Order of two Bloch levels at S in an orthorhombic lattice with space group Pmc2₁

A particle in the infinite continuum has H = −∇² + V, with

V = 0.5 C₁ + 0.4 C₂ + 0.5 C₃ + 0.5 C₄
C₁ = cos y
C₂ = sin y sin z
C₃ = sin y cos z
C₄ = cos x sin y sin z

The coordinates are the phases bᵢ·r of the cell's reciprocal basis, so ∇² = ∂x² + 1.5∂y² + 2∂z², with energies in units of ħ²b₁²/2m. Reciprocal vectors G = (h, j, l) have integer entries, and |G|² = h² + 1.5j² + 2l².

At Bloch vector k = (1/2, 1/2, 0), sector A is even under (x, y, z) → (−x, y, z) and (x, −y, z + π). Sector B is even under (−x, y, z), and odd under (x, −y, z + π). Bound their lowest levels, E_A and E_B, and Δ = E_B − E_A.

Bounds are rounded outwards (lower ones down, upper ones up), and each term in a sum's upper bound is rounded up. Percentages, and bounds on Δ for this V, come from the printed numbers.

Term by term V ≥ −(0.5×1 + 0.4×1 + 0.5×1 + 0.5×1) = −1.9, and subdividing the cell proves V ≥ v = −1.15.

Sector A has symmetrized waves of kinetic energy 0.625, 2.625, 2.625, …, of which eight are needed.

function | kinetic energy t | mean square
f₁ = cos(x/2) cos(y/2) | 0.625 | 1/4
f₂ = cos(x/2) sin(y/2) sin z | 2.625 | 1/8
f₃ = cos(x/2) sin(y/2) cos z | 2.625 | 1/8
f₄ = cos(x/2) cos(3y/2) | 3.625 | 1/4
f₅ = cos(3x/2) sin(y/2) sin z | 4.625 | 1/8
f₆ = cos(x/2) sin(3y/2) sin z | 5.625 | 1/8
f₇ = cos(x/2) sin(3y/2) cos z | 5.625 | 1/8
f₈ = cos(3x/2) sin(3y/2) sin z | 7.625 | 1/8

C₁f₁ = (1/2) f₁ + (1/2) f₄
C₂f₁ = (1/2) f₂ + (1/2) f₆
C₃f₁ = (1/2) f₃ + (1/2) f₇
C₄f₁ = (1/4) f₂ + (1/4) f₅ + (1/4) f₆ + (1/4) f₈
Vf₁ = 0.25 f₁ + 0.325 f₂ + 0.25 f₃ + 0.25 f₄ + 0.125 f₅ + 0.325 f₆ + 0.25 f₇ + 0.125 f₈

So f₁ has energy θ = 0.625 + 0.25 = 0.875, and squared couplings (after normalization) w₂ = 0.325²/2 = 0.0528125, w₃ = 0.25²/2 = 0.03125, w₄ = 0.25² = 0.0625, w₅ = 0.125²/2 = 0.0078125, w₆ = 0.325²/2 = 0.0528125, w₇ = 0.25²/2 = 0.03125 and w₈ = 0.125²/2 = 0.0078125. Orthogonal to f₁, H ≥ t + v ≥ 2.625 − 1.15 = 1.475. By the Schur complement, any E below 1.475 with Σ w/(t + v − E) ≤ θ − E is a lower bound. At E = 0.7 the sum is 0.0840625/0.775 + 0.0625/1.775 + 0.0078125/2.775 + 0.0840625/3.775 + 0.0078125/5.775 ≤ 0.109 + 0.036 + 0.003 + 0.023 + 0.002 = 0.173, and θ − E = 0.175, so E_A ≥ 0.7. Temple's inequality, with variance Σw = 0.24625 and the second level at least 1.475, gives 0.875 − 0.24625/0.6 ≥ 0.46. V averages −0.25 in f₂, so f₁ + u f₂ has energy (0.875 + 0.325 u + 1.1875 u²)/(1 + 0.5 u²), and u = −0.21 gives E_A ≤ 0.85.

Sector B starts at t = 0.625, 2.625, 2.625, …, of which eight are needed.

function | t | mean square
g₁ = cos(x/2) sin(y/2) | 0.625 | 1/4
g₂ = cos(x/2) cos(y/2) cos z | 2.625 | 1/8
g₃ = cos(x/2) cos(y/2) sin z | 2.625 | 1/8
g₄ = cos(x/2) sin(3y/2) | 3.625 | 1/4
g₅ = cos(3x/2) cos(y/2) sin z | 4.625 | 1/8
g₆ = cos(x/2) cos(3y/2) cos z | 5.625 | 1/8
g₇ = cos(x/2) cos(3y/2) sin z | 5.625 | 1/8
g₈ = cos(3x/2) cos(3y/2) sin z | 7.625 | 1/8

C₁g₁ = −(1/2) g₁ + (1/2) g₄
C₂g₁ = (1/2) g₃ − (1/2) g₇
C₃g₁ = (1/2) g₂ − (1/2) g₆
C₄g₁ = (1/4) g₃ + (1/4) g₅ − (1/4) g₇ − (1/4) g₈
Vg₁ = −0.25 g₁ + 0.25 g₂ + 0.325 g₃ + 0.25 g₄ + 0.125 g₅ − 0.25 g₆ − 0.325 g₇ − 0.125 g₈

Here θ = 0.625 − 0.25 = 0.375, and w₂ = 0.25²/2 = 0.03125, w₃ = 0.325²/2 = 0.0528125, w₄ = 0.25² = 0.0625, w₅ = 0.125²/2 = 0.0078125, w₆ = 0.25²/2 = 0.03125, w₇ = 0.325²/2 = 0.0528125 and w₈ = 0.125²/2 = 0.0078125. E must stay below 2.625 − 1.15 = 1.475. At E = 0.25 the sum is 0.0840625/1.225 + 0.0625/2.225 + 0.0078125/3.225 + 0.0840625/4.225 + 0.0078125/6.225 ≤ 0.069 + 0.029 + 0.003 + 0.020 + 0.002 = 0.123, and θ − E = 0.125, so E_B ≥ 0.25. Temple's inequality, with variance Σw = 0.24625, gives 0.375 − 0.24625/1.1 ≥ 0.15. V averages 0.25 in g₃, so g₁ + u g₃ has energy (0.375 + 0.325 u + 1.4375 u²)/(1 + 0.5 u²), and u = −0.13 gives E_B ≤ 0.36.

So far −0.6 ≤ Δ ≤ −0.34, which already puts B lower. Now let P project on a sector's n functions of least kinetic energy, listed above or not. Ritz's upper bound ignores the rest. Schur's lower bound keeps the couplings to them, but lowers V to −1.15 among them. Aronszajn's lowers W = V + 1.15 ≥ 0 to WP(PWP)⁻¹PW, and also bounds the second level, which Temple's inequality needs.

sector | n | Ritz (upper) | Schur | Aronszajn | Temple | (upper − best lower)/splitting | time
A | 1 | 0.88 | 0.70 | 0.72 | 0.46 | 34% | 4 ms
A | 4 | 0.821 | 0.748 | 0.754 | 0.705 | 14% | 4 ms
A | 10 | 0.7749 | 0.7728 | 0.7729 | 0.7662 | 0.43% | 5 ms
A | 28 | 0.773192 | 0.773143 | 0.773144 | 0.772814 | 0.010% | 7 ms
A | 63 | 0.77314779 | 0.77314763 | 0.77314763 | 0.77314553 | 3.4×10⁻⁵% | 14 ms
B | 1 | 0.38 | 0.25 | 0.26 | 0.15 | 26% | 4 ms
B | 4 | 0.342 | 0.292 | 0.295 | 0.257 | 10% | 4 ms
B | 10 | 0.3074 | 0.3055 | 0.3056 | 0.3013 | 0.39% | 5 ms
B | 28 | 0.305868 | 0.305840 | 0.305841 | 0.305679 | 0.0058% | 7 ms
B | 63 | 0.30584298 | 0.30584288 | 0.30584288 | 0.30584189 | 2.1×10⁻⁵% | 14 ms

Hence −0.46730491 ≤ Δ ≤ −0.46730465, and B is lower. Among all the levels at this k (uncertified), E_A is band 3 and E_B is band 1.

First-order perturbation theory gives Δ = −0.5. Second order gives 0.875 − 0.0840625/2 − 0.0625/3 − 0.0078125/4 − 0.0840625/5 − 0.0078125/7 ≈ 0.7923 for A, which is provably too high, by about 4.1% of |Δ|. For B it gives 0.375 − 0.0840625/2 − 0.0625/3 − 0.0078125/4 − 0.0840625/5 − 0.0078125/7 ≈ 0.2923, which is provably too low, by about 2.9% of |Δ|.

By Hellmann–Feynman, ⟨C⟩ is a level's slope in that term's amplitude. The means in the converged states are uncertified, and the last column is proved.

term | mean in f₁ | in state A | in g₁ | in state B | Δ without the term
C₁ | 1/2 | 0.36 | −1/2 | −0.55 | [−0.000001, 0.000001]
C₂ | 0 | −0.14 | 0 | −0.09 | [−0.483, −0.482]
C₃ | 0 | −0.11 | 0 | −0.07 | [−0.478, −0.477]
C₄ | 0 | −0.09 | 0 | −0.06 | [−0.480, −0.479]